Ground state of 31 particles with the inverse-cube repulsion 1/r³ in a 3D harmonic trap

31 identical classical particles move in 3 dimensions, each with the energy U = ρ²/2 at distance ρ from the centre. Each of the 465 pairs adds v = 1/r³, with r the straight-line distance. Enclose the lowest energy E₀ over all configurations.

Bounds are rounded outwards (lower ones down, upper ones up). Gaps come from the printed bounds.

The tangent in r² at r = 2.48 gives v ≥ 0.1639 − 0.01599r² (rounded outwards). As Σ_pairs r² ≤ 31 Σρ², each particle is left with U − 0.49569ρ² ≥ 0, and E₀ ≥ 76.2.

The best of 600 numerical descents (point group C3), with its particles grouped by ρ, and with distances and energies from the unrounded positions:
particles | ρ | nearest r | ΣU | Σv within
6 | 1.01 to 1.03 | 1.4 | 3.116 | 4.365
25 | 2.06 to 2.33 | 1.4 to 1.54 | 61.676 | 21.860
Pairs between rows add 16.970. The total, verified and rounded up, gives E₀ ≤ 107.99.

Let K(x, x′) = Σ_m K_m(ρ, ρ′) P_m(cos γ), with Legendre polynomials of the angle γ at the centre. If each K_m is a positive semidefinite form in a few functions of ρ, then Σ_ij K, with i = j included, is a sum of squares. Subtracting it and sharing the one-body terms among the pairs gives E₀ ≥ 465 min [v − 2K(x, x′) + W(x) + W(x′)] with W = [U − K(x, x)]/30. With functions adapted to the trial configuration above, a semidefinite program picks K at sampled positions, and the minimum is then bounded rigorously on small cells, and far out by the growth of U. Its dual, the relaxed optimum, is a pair distribution that no configuration need have. The table gives its (uncertified) particle count and mean ρ in zones cut midway between the rows above. Gaps are relative to 31a|v′(a)| = 30.5, with a = 1.45 the median nearest distance.
functions for m = 0, 1, … | relaxed optimum | lower bound | gap | seconds
3 1 1 1 | 21.85 at 1.36, 9.15 at 2.44 | 85.2 | 75% | 6.7
4 3 2 2 1 1 | 2.65 at 0.37, 28.35 at 2.04 | 102.75 | 17% | 7.3
5 3 3 2 2 2 1 1 | 6.05 at 1.04, 24.95 at 2.18 | 106.41 | 5.2% | 6.8
6 4 4 3 3 2 2 2 1 1 1 | 5.65 at 1.01, 25.35 at 2.2 | 107.47 | 1.7% | 6.5
7 5 5 4 4 3 3 2 2 2 2 1 1 | 5.53 at 1, 25.47 at 2.2 | 107.59 | 1.3% | 7.5

A harmonic costs nothing on a thin shell where its own sum vanishes. On the trial's largest row, the unrounded angles give Σ_ij P_m(cos γ) = 0.003, 0.003, 0.17, 0.84, 0.38, 0.53, 2.18, 31.28, 121.45, 28.28, 10.54, 3.46 for m = 1 to 12. Of the best kernel's gap of 0.40 (with shares from unrounded values), 20% is the trial's Σ_ij K, led by m = 6 (4%) and m = 7 (3%). Passing from sampled positions to whole cells loses 12%, and the rest is pairs above the minimum.

The number n of particles with ρ < 1.5625 is 6 in the trial and 5.53 in the best kernel's relaxed optimum. Once n is fixed, pairs with two, one or no particles there can have separate minima. For n = 6 a new kernel gives 15 × 0.23457 + 150 × 0.23176 + 300 × 0.2311 ≥ 107.61. One more kernel is made for n = 0 to 5 together and one for n = 7 to 31 together (24 s in all), and each n takes the best bound from any kernel, the earlier ones included:
n | E, at least
0 | 107.80
1 | 107.78
2 | 107.75
3 | 107.72
4 | 107.67
5 | 107.62
6 | 107.61
7 | 107.68
8 | 107.76
9 | 107.84
10 | 107.93
11 to 31 | 108.02
Bounds above 107.99 rule out all but n = 0 to 10 for a ground state. In all, 107.61 ≤ E₀ ≤ 107.99, a gap of 1.2% against the tangent's 104%.